The hyperfine ground state of a quantum dot with 40 nuclei

A spin 1/2, S₁, has H = Σ A S₁·I (model values, MHz) with 4 × ²⁷Al (I = 5/2, A = 60), 12 × ²⁷Al (I = 5/2, A = 4) and 24 × ⁷¹Ga (I = 3/2, A = 1). Bound the lowest energy E₀.

Bounds are rounded outwards (lower ones down, upper ones up), term by term in the sums for δ. Errors come from the printed bounds.

E₀ is at least the sum of the minima of H's parts, and for spins a ≤ b a dot product lies between −a(b+1) and ab. Nucleus by nucleus, E₀ ≥ −4×60×(1/2)×(5/2 + 1) − 12×4×(1/2)×(5/2 + 1) − 24×1×(1/2)×(3/2 + 1) = −534.

Call the groups' total spins S₂ to S₄. A star of bonds has no sign problem, so by Perron–Frobenius the ground state has each at its largest size, K = 4×5/2 = 10 for S₂, 12×5/2 = 30 for S₃ and 24×3/2 = 36 for S₄. Lieb–Mattis gives its total spin, S = |10 + 30 + 36 − 1/2| = 151/2. The collinear state gives E₀ ≤ −(1/2)×(60×10 + 4×30 + 1×36) = −378, and group by group E₀ ≥ −60×(1/2)×(10 + 1) − 4×(1/2)×(30 + 1) − 1×(1/2)×(36 + 1) = −410.5.

Slice the couplings into nested layers, each with one coupling to a sum of spins S(…):
  56 S₁·S₂ ≥ −56×(1/2)×(10 + 1) = −308
  3 S₁·S(2,3) ≥ −3×(1/2)×(40 + 1) = −61.5
  S₁·S(2,3,4) ≥ −1×(1/2)×(76 + 1) = −38.5
So E₀ ≥ −408.

For spin 1/2 and A > 0 the ground state has every group up and the central spin down, mixed with single flip-flops. Its energy is −ΣAK/2 − δ, where the secular equation reads δ = Σ A²K/(2ΣAK + 2δ − A). Here 2ΣAK = 1512 and A²K = 60²×10 = 36000, 4²×30 = 480, 1²×36 = 36. The right side falls with δ, so upper and lower bounds alternate, starting from half the largest A:
  δ ≤ 30 gives δ ≥ 36000/1512 + 480/1568 + 36/1571 ≥ 23.8 + 0.3 + 0.02 = 24.12
  δ ≥ 24.12 gives δ ≤ 36000/1500.24 + 480/1556.24 + 36/1559.24 ≤ 24 + 0.31 + 0.03 = 24.34
So E₀ ≥ −(1512/4 + 24.34) = −402.34, and E₀ ≤ −402.12.

From above, couple spins of sizes a and b to c (a ⊗ b → c), step by step. In a coupled state Sᵢ acts as gᵢS(X) (projection theorem), with g = 1 at first. Joining X to Y adds the energy G times the product S(X)·S(Y), where G = Σ A gᵢgⱼ over the bonds between them:
  Align S(3,4) to 66: g = 5/11 for spin 30 and 6/11 for spin 36.
  S₁ with S₂, 1/2 ⊗ 10 → 19/2: product (99.75 − 0.75 − 110)/2 = −5.5, G = 60, energy −330; g scales by (0.75 − 5.5)/99.75 = −1/21 and 22/21.
  S(1,2) with S(3,4), 19/2 ⊗ 66 → 151/2: product (5775.75 − 99.75 − 4422)/2 = 627, G = 4×(−1/21)×(5/11) + 1×(−1/21)×(6/11) = −26/231, energy −494/7.
So E₀ ≤ −330 − 494/7 = −2804/7, with S = 151/2.

Diagonalizing 4 states certifies −402.322 ≤ E₀ ≤ −402.321 MHz. Measured from the upper end, and relative to the 24.321 that it gains below the collinear state, the errors are 541% for nuclei, 34% for groups, 23% for layers, 0.078% for δ's lower bound on E₀ and 7.2% for the coupled state. At total Sᶻ = 151/2, ⟨Sᶻ⟩ ≈ −0.469 for S₁, 9.969 for S₂, 30.000 for S₃ and 36.000 for S₄.